Casimir bounds for Cu₁₀ as a square trapezohedron

All 10 sites are Cu²⁺ (s = 1/2). H = Σ J Sᵢ·Sⱼ over 16 bonds (model values, cm⁻¹):
J = 20 on 1–2, 1–8, 2–3, 3–4, 4–5, 5–6, 6–7, 7–8
J = 10 on 1–9, 2–10, 3–9, 4–10, 5–9, 6–10, 7–9, 8–10
Bound E₀, the lowest of its 1024 energies, by splitting H into solvable pieces.

Bounds are rounded outwards (lower ones down, upper ones up). Gaps, the slack and its shares come from the printed numbers.

If H is a sum of pieces, E₀ is at least the sum of their lowest eigenvalues. S(A) sums the spins on the sites A, so S(A)² = Σ s(s+1) + 2Σ Sᵢ·Sⱼ. Two such spins of sizes a and b, coupled to c (written a ⊗ b → c), have S(A)·S(B) = [c(c+1) − a(a+1) − b(b+1)]/2. Images are under the 16 symmetries generated by (2 8)(3 7)(4 6) and (1 2 3 4 5 6 7 8)(9 10).

Minimizing each bond, E₀ ≥ −8×20×(1/2)×(1/2 + 1) − 8×10×(1/2)×(1/2 + 1) = −180. That would need S₉·S(1,3,5,7) = −4×0.75 = −3, below its minimum −1.5.

A star is a site with some of its neighbours. A linear program shares the couplings among stars:
  10 S₁·S(2,8,9) ≥ −10×(1/2)×(3/2 + 1) = −12.5 [8 images]
Pairs in several pieces get their full J: 2×10 = 20 on 1–2 (and pairs equivalent by symmetry). So E₀ ≥ −8×12.5 = −100. Bicliques such as S(1,3)·S(2,9) gain nothing.

Any state's mean energy bounds E₀ from above. A collinear state with 2, 4, 6, 8, 9 down satisfies every bond and gives −8×5 − 8×2.5 = −60. In a coupled state Sᵢ acts as gᵢS(A) (projection theorem), with g = 1 at first. Joining A to B adds the energy K times the product S(A)·S(B), where K = Σ J gᵢgⱼ over the bonds between them:
  Align S(1,7,10) to 3/2: g = 1/3.
  Align S(4,6,9) to 3/2: g = 1/3.
  S(4,6,9) with S₅, 3/2 ⊗ 1/2 → 1: product (2 − 3.75 − 0.75)/2 = −1.25, K = 2×20×(1/3) + 10×(1/3) = 50/3, energy −125/6; g scales by (3.75 − 1.25)/2 = 5/4 and −1/4.
  S₂ with S(4,5,6,9), 1/2 ⊗ 1 → 3/2: product (3.75 − 0.75 − 2)/2 = 0.5, K = 0, energy 0; g scales by (0.75 + 0.5)/3.75 = 1/3 and 2/3.
  S(2,4,5,6,9) with S₃, 3/2 ⊗ 1/2 → 1: product (2 − 3.75 − 0.75)/2 = −1.25, K = 20×(1/3) + 20×(5/18) + 10×(5/18) = 15, energy −18.75; g scales by (3.75 − 1.25)/2 = 5/4 and −1/4.
  S(2…6,9) with S₈, 1 ⊗ 1/2 → 3/2: product (3.75 − 2 − 0.75)/2 = 0.5, K = 0, energy 0; g scales by (2 + 0.5)/3.75 = 2/3 and 1/3.
  S(1,7,10) with S(2…6,8,9), 3/2 ⊗ 3/2 → 0: product (0 − 3.75 − 3.75)/2 = −3.75, K = 20×(5/18)×(1/3) + 2×20×(1/3)×(1/3) + 4×10×(25/108)×(1/3) + 20×(25/108)×(1/3) + 10×(5/18)×(1/3) + 10×(1/3)×(1/3) = 350/27, energy −875/18.
So E₀ ≤ −125/6 − 18.75 − 875/18 = −3175/36, with S = 0.

method | certified E₀ | relative gap to −94.976
16 bonds | ≥ −180.000 | 90%
+ 54 stars | ≥ −100.000 | 5.3%
+ 8 bicliques | ≥ −100.000 | 5.3%
+ mixtures of S(A)², S(B)², S(A)·S(B) (0.2 s) | ≥ −100.000 | 5.3%
SDP, ⟨O†O⟩ ≥ 0 for O linear in the spins (7 moments, <0.1 s) | ≥ −180.001 | 90%
SDP, O quadratic (63 moments, 0.1 s) | ≥ −95.355 | 0.40%
collinear | ≤ −60.000 | 37%
coupled | ≤ −88.194 | 7.1%
diagonalization (blocks ≤ 90, <0.1 s) | −94.977 to −94.976 | 0

Uncertified ⟨Sᵢ·Sⱼ⟩, averaged over images, in the ground state (coupled state in brackets): −0.422 (−0.383) on 1–2, −0.344 (−0.336) on 1–9. The last split's slack, −94.976 + 100 = 5.024, divides among its pieces by how far their means in that state (from unrounded correlations) exceed their minima:
piece | mean | minimum | share with images
10 S₁·S(2,8,9) | −11.872 | −12.5 | 100%

Diagonalization finds S = 0 for the ground state. It puts other total spins, led by 1, above −84.842, so at least 10.134 cm⁻¹ higher.